Exactly solvable pieces for the spin-1/2 Heisenberg model on a modulated dice lattice, J = (1/4, 1, 3/4)

Spins 1/2 sit on an infinite dice lattice with a periodic pattern of couplings. Its 2D cell has three sites (A, B1, B2), and B1(−1,1) is B1 shifted by (−1,1) cells. Each cell's six bonds form three symmetry classes:
class 1, J₁ = 1/4: A–B1, A–B2 (making three-site paths)
class 2, J₂ = 1: A–B1(−1,1), A–B2(−1,1) (making three-site paths)
class 3, J₃ = 3/4: A–B1(−1,0), A–B2(0,1) (making three-site paths)
H = Σ J Sᵢ·Sⱼ counts each bond once, with ħ = 1. Bound the ground-state energy per site, e.

Decimal bounds are rounded outwards (lower ones down, upper ones up). Gaps and percentages come from the printed numbers.

Let cₖ be the mean of ⟨S·S⟩ over class k. The classes have 2/3, 2/3 and 2/3 bonds per site, so e = (1/6)c₁ + (2/3)c₂ + (1/2)c₃. An operator inequality on a small piece, averaged over its symmetry copies, constrains c₁, c₂ and c₃ in any state. Minimizing e under such constraints gives a lower bound. A piece's sites are numbered as listed, and a sum of spins shares its letter with its quantum number.

Single bonds allow −3/4 ≤ c₁, c₂, c₃ ≤ 1/4, so e ≥ −1, with the optimum c = (−3/4, −3/4, −3/4).

Stars.
(a) On the four-arm star {A, B1, B2, B1(−1,1), B2(−1,1)}, K = S₂+S₃+S₄+S₅ and T = S₁+K give S₁·K = (1/2)T(T+1) − (1/2)K(K+1) − 3/8, with minimum −3/2 at (K, T) = (2, 3/2) (next −1 at (1, 1/2), then 0 at (0, 1/2)). Its bonds 1–2, 1–3 (class 1) and 1–4, 1–5 (class 2) give 2c₁ + 2c₂ ≥ −3/2, which the last optimum's −3 violates.
(b) The four-arm star {A, B1(−1,0), B2(0,1), B1(−1,1), B2(−1,1)} has the levels of (a). Its bonds 1–4, 1–5 (class 2) and 1–2, 1–3 (class 3) give 2c₂ + 2c₃ ≥ −3/2, which the last optimum's −3 violates.
By (a) and (b), e = (1/12)(2c₁ + 2c₂) + (1/4)(2c₂ + 2c₃) ≥ −1/8 − 3/8 = −1/2, now at c = (−1/4, −1/2, −1/4).

Complete multipartite pieces.
(c) On the square {A, A(1,0), B1, B2(0,1)} (opposite corners first), K = S₁+S₂, L = S₃+S₄ and T = K+L give K·L = (1/2)T(T+1) − (1/2)L(L+1) − (1/2)K(K+1), with minimum −2 at (K, L, T) = (1, 1, 0) (next −1 at (1, 1, 1)). Its bonds 1–3 (class 1), 2–4 (class 2) and 1–4, 2–3 (class 3) give c₁ + c₂ + 2c₃ ≥ −2, which the last optimum's −5/4 satisfies.
They gain nothing, as c = (−1/4, −1/2, −1/4) still satisfies both inequalities kept for these pieces. The other is 2c₁ + 2c₂ ≥ −2, from equal weights on the square {A, A(1,−1), B1, B2} (opposite corners first).

Trial states give upper bounds.
Put B1 and B2 down and A up in every cell. Then 2 of 2, 2 of 2 and 2 of 2 bonds are antiparallel, so c = (−1/4, −1/4, −1/4) and e ≤ −1/3 < −0.3333.
On each antiparallel bond of class 2 or 3, with i up and j down, now apply exp(−2iθ SˣᵢSʸⱼ), and write s = sin θ, u = cos θ. These gates commute, and a partner of spin S shortens a site's mean spin by u^(2S). Summing 2S over a site's partners gives m = 4 (A) and 2 (B1, B2). With g = uᵐ⁻¹, a gated bond's ⟨S·S⟩ is multiplied by gᵢgⱼ + s(gᵢ + gⱼ), and any other's by u^(2S) for each partner that its ends don't share:
  c₁ = −(1/4)u⁶
  c₂ = −(1/4)u⁴ − (1/4)su − (1/4)su³
  c₃ = −(1/4)u⁴ − (1/4)su − (1/4)su³
At s = 0.32, c ≈ (−0.18080, −0.34525, −0.34525) and e ≤ −0.4329.
Or isolate the two-arm star {A, B1(−1,1), B2(−1,1)}, repeated in every cell. Rotation-averaged ground states make all other bonds vanish. On {A, B1(−1,1), B2(−1,1)}, K = S₂+S₃ and T = S₁+K give S₁·K = (1/2)T(T+1) − (1/2)K(K+1) − 3/8, with minimum −1 at (K, T) = (1, 1/2). So e ≤ (−1)/3 = −1/3 < −0.3333.

Each row keeps the pieces above it, except in the last column. Gaps run from the exact fractions above to the −0.4329 of the gated state, relative to its magnitude.
pieces added | inequalities kept for these pieces (the strongest for each left side) | e ≥ | gap | e ≥ from these and single bonds
single bonds | 6 | −1.0000 | 131% | −1.0000
stars | 16 | −0.5000 | 16% | −0.5000
complete multipartite pieces | 2 | −0.5000 | 16% | −0.8334
The last column also rests on:
  for complete multipartite pieces, e = (1/2)c₂ + (1/6)c₃ + (1/6)(c₁ + c₂ + 2c₃) ≥ −3/8 − 1/8 − 1/3 = −5/6
Of the inequalities kept in all rows together, 14 aren't printed above, as no bound in the table needs them.

So −0.5000 ≤ e ≤ −0.4329. The gated state leaves slack 0.4479 in (a) and 0.1190 in (b). Multiplied by 1/12 and 1/4, that is 56% and 44% of the gap of 0.0671. With e ≤ −0.4329, single bonds and the lettered inequalities force c₂ ≤ 0.051; c₃ ≤ 0.135.

Varying J₁ alone also uses:
  2c₁ + c₂ ≥ −5/4, from equal weights on the three-arm star {A, B1, B2, B1(−1,1)}
  2c₂ + c₃ ≥ −5/4, from equal weights on the three-arm star {A, B1(−1,0), B1(−1,1), B2(−1,1)}
  2c₁ + 2c₃ ≥ −3/2, from equal weights on the four-arm star {A, B1, B2, B1(−1,0), B2(0,1)}
  2c₁ + 2c₂ + 2c₃ ≥ −2, from equal weights on the six-arm star {A, B1, B2, B1(−1,0), B2(0,1), B1(−1,1), B2(−1,1)}
The bound is then a broken line:
J₁ | optimal c | e ≥
0 to 1 | (−1/4, −1/2, −1/4) | −11/24 − (1/6)J₁
1 to 2 | (−1/2, −1/4, −1/4) | −7/24 − (1/3)J₁